Glauber dynamics of a lattice gas on the diamond chain

Every site of the diamond chain (each hub site has 4 slanted bonds; each side site has 2 slanted bonds and 1 vertical bond) has a particle (●) or none (○). A configuration's weight has a factor 3/2 per slanted bond with both ends occupied, 0 per vertical bond with both ends occupied and 1/8 per particle on hub sites. At rate 1 each site is redrawn given the rest. Bound the generator's least nonzero decay rate Δ, for all large periodic systems whose length is a multiple of 6 cells.

All bounds and ranges are rounded outwards (lower limits down, upper ones up). The percentage width comes from the printed bounds.

Dobrushin's bound. A one-site difference between two coupled copies heals at rate 1. It spreads to a neighbour no faster than its influence, the total variation by which it changes that neighbour's law. So Δ ≥ 1 − Σ influence. Throughout, outside neighbours are treated as independent, even if shared or adjacent, which only adds cases. A site's law, as one neighbour (the partner) changes, with one row for each value of its odds:
other neighbours | odds ●:○ without the partner | P(●) if the partner is ●, ○ | influence (decimals rounded up)
hub site, slanted bond:
slanted ●●● | 27:64 | 81/209, 27/91 | 0.0909
slanted ●●○ | 9:32 | 27/91, 9/41 | 288/3731
slanted ●○○ | 3:16 | 9/41, 3/19 | 48/779
slanted ○○○ | 1:8 | 3/19, 1/9 | 8/171
side site, slanted bond:
slanted ●, vertical ● | 0:1 | 0, 0 | 0
slanted ●, vertical ○ | 3:2 | 9/13, 3/5 | 6/65
slanted ○, vertical ○ | 1:1 | 3/5, 1/2 | 1/10
side site, vertical bond:
slanted ●● | 9:4 | 0, 9/13 | 9/13
slanted ●○ | 3:2 | 0, 3/5 | 3/5
slanted ○○ | 1:1 | 0, 1/2 | 1/2
With the largest influences rounded up, weighting hub and side sites 5:9 multiplies each term by the neighbour's weight over the site's, and 1 − max((36/5)·0.1, (10/9)·0.0909 + 1·9/13) gives Δ ≥ 0.206.

Pairs. Minus the generator is a sum H of projectors hₓ = 1 − (conditional average over site x), which commute unless adjacent, so H² ≥ H + Σ{h,h′} over bonds. Also {h,h′} ≥ −c(th + h′/t) for any t > 0, with c the two sites' maximal correlation given the rest. The largest distinct values:
bond | their odds without each other | joint weights | c²
slanted | 27:64, 3:2 | [[243,108], [384,256]] | 20736²/(351·640·627·364) = 0.00839
slanted | 27:64, 1:1 | [[81,54], [128,128]] | 3456²/(135·256·209·182) = 0.00909
slanted | 9:32, 3:2 | [[81,36], [192,128]] | 3456²/(117·320·273·164) = 0.00713
slanted | 9:32, 1:1 | [[27,18], [64,64]] | 576²/(45·128·91·82) = 0.00772
vertical | 9:4, 9:4 | [[0,9], [9,4]] | 81²/(9·13·9·13) = 81/169
vertical | 9:4, 3:2 | [[0,9], [6,4]] | 54²/(9·10·6·13) = 27/65
vertical | 9:4, 1:1 | [[0,9], [4,4]] | 36²/(9·8·4·13) = 9/26
vertical | 3:2, 3:2 | [[0,3], [3,2]] | 9²/(3·5·3·5) = 9/25
So c ≤ 0.0954 on slanted bonds and 9/13 on vertical bonds. Then weighting hub and side sites 1:2 multiplies each term by the neighbour's weight over the site's, and 1 − max(8·0.0954, 1·0.0954 + 1·9/13) gives Δ ≥ 0.212.

The coefficient of h may depend on the other sites, which h leaves alone. An exact check shows {h,h′} + ah + a′h′ ≥ 0 with these a, listed by the site's odds without its partner, for partner ●, ○ (a dash where h vanishes):
hub site, slanted bond: 27:64 → 0.98, 0.93; 9:32 → 0.9, 0.01; 3:16 → 0.3, 0.15; 1:8 → 0.17, 0.15
side site, slanted bond: 3:2 → −0.05, 0.04; 1:1 → −0.05, 0.05
side site, vertical bond: 9:4 → –, 0.7; 3:2 → –, 0.61; 1:1 → –, 0.51
Over its bonds, a site's a add up to 2·0.01 + 2·0.3 = 0.62 amid slanted ●●○○ (hub); 3·0.15 + 0.17 = 0.62 amid slanted ●○○○ (hub); 4·0.15 = 0.6 amid slanted ○○○○ (hub); −2·0.05 + 0.7 = 0.6 amid slanted ●●, vertical ○ (side); 0.04 − 0.05 + 0.61 = 0.6 amid slanted ●○, vertical ○ (side); 2·0.05 + 0.51 = 0.61 amid slanted ○○, vertical ○ (side). Leaving out cases in which two neighbours exclude each other, the largest possible sum is 0.62, so Δ ≥ 0.38.

Clusters. A semidefinite program shares the products in H² among the bonds and the connected sets of k sites, so that each set's Σb{h,h′} + Σah is ≥ 0 for every boundary. Then Δ ≥ 1 − Σa, summed over the sets that contain a site, amid neighbours that do not exclude each other.
k | shapes | boundary cases | Δ ≥ (each a constant) | Δ ≥ (each a depends on the neighbours) | unknowns in the latter | seconds
2 | 2 | 18 | 0.215 | 0.411 | 15 | 0.05
3 | 3 | 65 | 0.364 | 0.441 | 55 | 0.1
4 | 3 | 114 | 0.433 | 0.449 | 81 | 0.7
5 | 5 | 288 | 0.437 | 0.455 | 137 | 7
Without the positive products of non-neighbours, k = 5 gives 0.450.

Upper bound. Δ ≤ ⟨H²⟩/⟨H⟩ for any test function. Take Σεₓuₓ, with u = 1, 0 on ●, ○ and ε having phases in multiples of π/3 whose differences have mean cosine 0 on slanted bonds and −1 on vertical bonds (averaging over the pattern's symmetric images gives every such bond that mean), of size 1:4 on hub and side sites. With dₓ = hₓuₓ, the ratio is 1 + 2Σ_bonds Re(ε*ε′)⟨dd′⟩/Σ_sites |ε|²⟨d²⟩. Each average lies between its extremes over all boundary conditions of a surrounding patch:
patch | ⟨d²⟩ hub | ⟨d²⟩ side | ⟨dd′⟩ slanted | ⟨dd′⟩ vertical | Δ ≤
6 sites (0.02 s) | 0.147 to 0.152 | 0.158 to 0.162 | −0.00935 to −0.00902 | 0.0852 to 0.086 | 0.490
10 sites (0.04 s) | 0.1483 to 0.1487 | 0.16027 to 0.1603 | −0.00917 to −0.00914 | 0.085451 to 0.085458 | 0.482
14 sites (0.08 s) | 0.148444 to 0.148448 | 0.160292 to 0.160294 | −0.009153 to −0.009152 | 0.085452 to 0.085454 | 0.482
20 sites (2 s) | 0.148445 to 0.148446 | 0.160293 to 0.160294 | −0.009153 to −0.009152 | 0.085452 to 0.085453 | 0.482
Per cell, the last is 1 + (−32·0.085452)/(0.148446 + 32·0.160294). So 0.455 ≤ Δ ≤ 0.482, a width of 5.6% of the upper bound.